Ground-state energy of soft matter in 3 dimensions with the dome-shaped repulsion max(0, 1 − (r/1.7)²)³

Identical classical particles lie in 3 dimensions at mean density 1, with the pair energy v(r) = max(0, 1 − (r/1.7)²)³. They may coincide. Bound e₀, the infimum of the energy per particle e over all periodic configurations, with any cell and any number of particles in it.

Bounds are rounded outwards (lower ones down, upper ones up). Unless stated otherwise, gaps come from the printed bounds, and shares of the gap are rounded so that they add up.

Poisson summation gives, for any smooth and rapidly falling radial h,
e = [ĥ(0) − h(0)]/2 + ½ Σ n (v − h)(r) + ½ Σ m ĥ(k),
where n is the mean number of partners at distance r, m ≥ 0 is the Bragg intensity at |k| > 0 (1 for each reciprocal vector of a lattice), and transforms use exp(−2πik·x). The first term is Cohn and Kumar's bound if h ≤ v and ĥ ≥ 0. Numerically v̂(0) = 3.136, and v̂ dips to −0.037 at k = 0.88, so h = v isn't allowed. The bcc crystal has its first Bragg shell at 1.122, and putting that at the dip would take (1.122/0.88)³ = 2.1 particles per site.

The best trial crystal from a wider scan, and four of its rivals, with each pair on a site costing v(0) = 1. Both v and e use the unrounded r, and e covers all shells, with the tail bounded.
crystal | per site | first three r (n) on other sites | v(r) | e, at most
bcc | 2 | 1.375 (16), 1.587 (12), 2.245 (24) | 0.0414, 0.00210, 0 | 0.8442
fcc | 2 | 1.414 (24), 2 (12), 2.449 (48) | 0.0292, 0, 0 | 0.8505
ideal hcp | 2 | 1.414 (24), 2 (12), 2.309 (4) | 0.0292, 0, 0 | 0.8505
diamond | 1 | 0.866 (4), 1.414 (12), 1.658 (12) | 0.406, 0.0292, 0.000114 | 0.988
simple cubic | 1 | 1 (6), 1.414 (12), 1.732 (8) | 0.280, 0.0292, 0 | 1.015

A certificate of degree 3. With x = 0.6πr² and y = πk²/0.6, the transform takes x, x², x³ times e⁻ˣ to 1.5 − y, 3.75 − 5y + y², 13.125 − 26.25y + 10.5y² − y³ times 0.6^(−3/2) e⁻ʸ. So
h = (0.999 + 0.139x + 0.16x² − 0.0488x³) e⁻ˣ has
ĥ = 0.6^(−3/2) (1.167 + 0.342y − 0.3524y² + 0.0488y³) e⁻ʸ.
Interval arithmetic proves h ≤ v and ĥ ≥ 0. It's nearly tight at r = 0 (v = 1.000, h = 0.9990), r = 1.49 (v = 0.01245, h = 0.01228) and k = 0.9 (ĥ = 4.8×10⁻⁵). With ĥ(0) = 2.51098 it gives e₀ ≥ 0.755.

Higher degrees, verified in the same way, with the best of five widths. Gaps are relative to the correlation energy, 0.7238, by which the upper bound undercuts the 1.568 of uncorrelated particles. The shells (uncertified) are the first with a weight over 0.001 in the relaxed optimum, the cheapest n, m ≥ 0 that obey Poisson's formula to that degree. No configuration need have them.
degree | x/πr² | r (n) | k (m) | lower bound | gap | seconds (for that width)
3 | 0.6 | 0 (1.15), 1.493 (31.4) | 0.897 (14.6) | 0.7596 | 12% | 0.09
7 | 0.6 | 0 (1.18), 1.482 (29.4), 2.485 (72.9) | 0.883 (13.5), 1.48 (33.5) | 0.7916 | 7.3% | 0.1
15 | 0.6 | 0 (1.18), 1.48 (29.2), 2.427 (54.9) | 0.881 (13.4), 1.445 (25.2) | 0.7952 | 6.8% | 0.1
27 | 0.6 | 0 (1.18), 1.48 (29.2), 2.425 (54.2) | 0.881 (13.4), 1.444 (24.9) | 0.7953 | 6.8% | 0.3
41 | 1 | 0 (1.18), 1.48 (29.2), 2.425 (54.1) | 0.881 (13.4), 1.443 (24.9) | 0.7953 | 6.8% | 0.5
So 0.7953 ≤ e₀ ≤ 0.8442.

The gap, from unrounded values, shell by shell in the best trial state:
shell | n or m | share of gap
r = 0 | 1 | under 0.1%
r = 1.375 | 16 | 44.1%
r = 1.587 | 12 | 26.9%
k = 0.891 | 12 | 1.2%
k = 1.26 | 6 | 15.0%
k = 1.543 | 24 | 1.6%
Farther shells supply 11.2%.

The last h also proves e₀ ≥ 1.2953ρ − 0.5 at every density ρ. If no two particles are closer than r₀, h ≤ v is only needed beyond it, and degree 41 gives e ≥ 0.8082 for r₀ = 0.2, e ≥ 0.8278 for r₀ = 0.3 and e ≥ 0.8984 for r₀ = 0.5. So no configuration that keeps all particles 0.5 apart can reach e₀.